Certifying the spin gap of an acyclic C₁₁H₁₃ anion in the Pariser–Parr–Pople model

The neutral parent is C₁₁H₁₃, with the SMILES [CH2]C(C=C)=CC=CC(=C)C=C. Its 11 carbons, numbered in that order, have one π orbital each, and the 10 bonds are 1–2–3–4, 5–6–7–8–9, 10–11, 2–5 and 8–10. The Hamiltonian is H = −t Σ hᵢⱼ + U Σ nᵢ↑nᵢ↓ + Σ Vᵢⱼ(nᵢ − 1)(nⱼ − 1), where hᵢⱼ = Σσ (c†ᵢσ cⱼσ + h.c.) hops along a bond. Here t = 2.4 eV and U = 11.26 eV. The geometry is idealized as flat, with bonds of 1.4 Å and 120° angles; 5–2–3–4, 3–2–5–6, 2–5–6–7, 5–6–7–8, 6–7–8–10 and 7–8–10–11 are trans. The last sum has each pair of atoms once. At r Å apart, Vᵢⱼ is Ohno's form U/√(1 + (Ur/14.4)²) rounded to 0.01 eV, which at the shortest distances gives 7.59 eV at 1.40 Å, 5.25 eV at 2.425 Å and 4.68 eV at 2.80 Å.

For 12 π electrons in this finite lattice model, E(S) is the lowest energy with total spin S. Which spin lies lowest, and by how much?

Bounds are rounded outwards (lower ones down, upper ones up). Gaps and percentages come from the rounded numbers.

The Hückel levels are ±4.9269, ±4.4346, ±2.9007, ±1.8369, ±1.3679 and 0 eV, so 12 free electrons close a shell below a gap of 1.3679 eV. Atom by atom, the frontier orbitals are (0.50, 0, 0, 0, −0.50, 0, 0.50, 0, −0.50, 0, 0) at 0 eV and (0.44, −0.25, −0.21, 0.37, −0.09, 0.30, −0.09, −0.25, 0.44, −0.21, 0.37) at 1.3679 eV. The table has the first four of the six possible spins.

S | multiplets | free electrons | E(S) ≤ (Lanczos vector)
0 | 60,984 | −30.93 | −12.959
1 | 98,010 | −29.57 | −11.921
2 | 45,375 | −26.36 | −9.570
3 | 8,470 | −21.62 | −6.179

The trial states suggest Δ = E(1) − E(0) ≈ 1.038 eV, but a positive lower bound on Δ needs a lower bound on E(1) above −12.959 eV. We minimize ⟨H⟩ over moments for which ⟨A†B⟩ is a positive semidefinite matrix, and verify the dual solution in interval arithmetic. The sector enters as ⟨A†Z⟩ = 0 for Z = Σnᵢ − 12 and the total Sᶻ − S and S⁺, which annihilate a multiplet's top state. Moments are averaged over the symmetry (1↔9, 2↔8, 3↔10, 4↔11, 5↔7). Rung 0 draws A and B from 1, cᵢσ, nᵢ, nᵢ↑nᵢ↓, cᵢ↑cᵢ↓ and the spins Sᵢ, and each later rung adds a family, all together with adjoints, spin-rotated images and i ↔ j.

rung | added | moments | seconds | E(0) ≥ | E(1) ≥ | Δ ≥ | Δ ≤
0 | – | 217 and 393 | 0.3 | −21.247 | −20.340 | −7.381 | 9.326
1 | nᵢ↓cᵢ↑ on the 11 atoms | 302 and 563 | 0.5 | −17.323 | −16.524 | −3.565 | 5.402
2 | c†ᵢσ cⱼσ′ and cᵢσ cⱼσ′ on the 10 bonds | 614 and 1385 | 4.1 | −14.446 | −13.512 | −0.553 | 2.525
3 | Sᶻᵢcⱼ↑ + S⁻ᵢcⱼ↓ on the 10 bonds | 867 and 1891 | 6.5 | −14.067 | −13.236 | −0.277 | 2.146
4 | nᵢcⱼ↑ on the 10 bonds | 1261 and 2690 | 19 | −13.783 | −12.919 | 0.040 | 1.862
5 | c†ⱼ↓cᵢ↑cᵢ↓ on the 10 bonds | 1791 and 3750 | 37 | −13.614 | −12.777 | 0.182 | 1.693

Rung 4 is the first to prove Δ > 0, and the last bracket is 146% as wide as the expected gap. For the other spins, rung 2 without the condition on S⁺ gives E(S) ≥ −11.130 eV for all S ≥ 2. So the ground state is a singlet, and these bounds put every other spin at least 0.182 eV higher. The differences of each rung's two lower bounds, 0.799, 0.934, 0.831, 0.864 and 0.837 eV from rung 1 on, are only estimates. At rung 3, a rotation-invariant mixture with only ⟨S²⟩ ≥ 2 has 867 moments and gives E(1) ≥ −14.050 eV, a loss of 0.814 eV. Keeping Sᶻ = 1 but dropping the condition on S⁺ gives −13.241 eV, a loss of 0.005 eV.

Some uncertified moments at rung 5, beside the symmetry-averaged trial states', are:

moment | S = 0, optimum | S = 0, trial | S = 1, optimum | S = 1, trial
⟨Sᶻ₁⟩ | 0.000 | 0.000 | 0.259 | 0.302
⟨Sᶻ₂⟩ | 0.000 | 0.000 | 0.011 | 0.002
⟨Sᶻ₃⟩ | 0.000 | 0.000 | 0.011 | 0.004
⟨Sᶻ₄⟩ | 0.000 | 0.000 | 0.081 | 0.052
⟨Sᶻ₅⟩ | 0.000 | 0.000 | 0.126 | 0.123
⟨Sᶻ₆⟩ | 0.000 | 0.000 | 0.023 | 0.036
⟨h₁₂⟩ | 1.343 | 1.435 | 1.127 | 1.097
⟨h₂₃⟩ | 0.815 | 0.710 | 0.935 | 0.842
⟨h₂₅⟩ | 0.993 | 0.977 | 1.014 | 1.091
⟨h₃₄⟩ | 1.669 | 1.735 | 1.545 | 1.633
⟨h₅₆⟩ | 1.250 | 1.278 | 1.204 | 1.200
electrons per orbital at −1.3679 | 1.896 | 1.913 | 1.814 | 1.873
electrons per orbital at 0.0000 | 1.688 | 1.867 | 1.086 | 1.036
electrons per orbital at 1.3679 | 0.312 | 0.160 | 0.876 | 0.961
electrons per orbital at 1.8369 | 0.147 | 0.106 | 0.253 | 0.135

For the plain Hubbard model on the same graph, in units of t, the first rungs give these lower bounds on Δ.

model | E(0) ≤ | E(1) ≤ | difference | rung 1 | rung 2 | rung 3
Hubbard, U = 1t | −9.816 | −9.387 | 0.429 | 0.204 | 0.267 | 0.339
Hubbard, U = 2t | −7.191 | −6.852 | 0.339 | −0.236 | −0.073 | 0.102
Hubbard, U = 4t | −2.995 | −2.757 | 0.238 | −0.895 | −0.590 | −0.264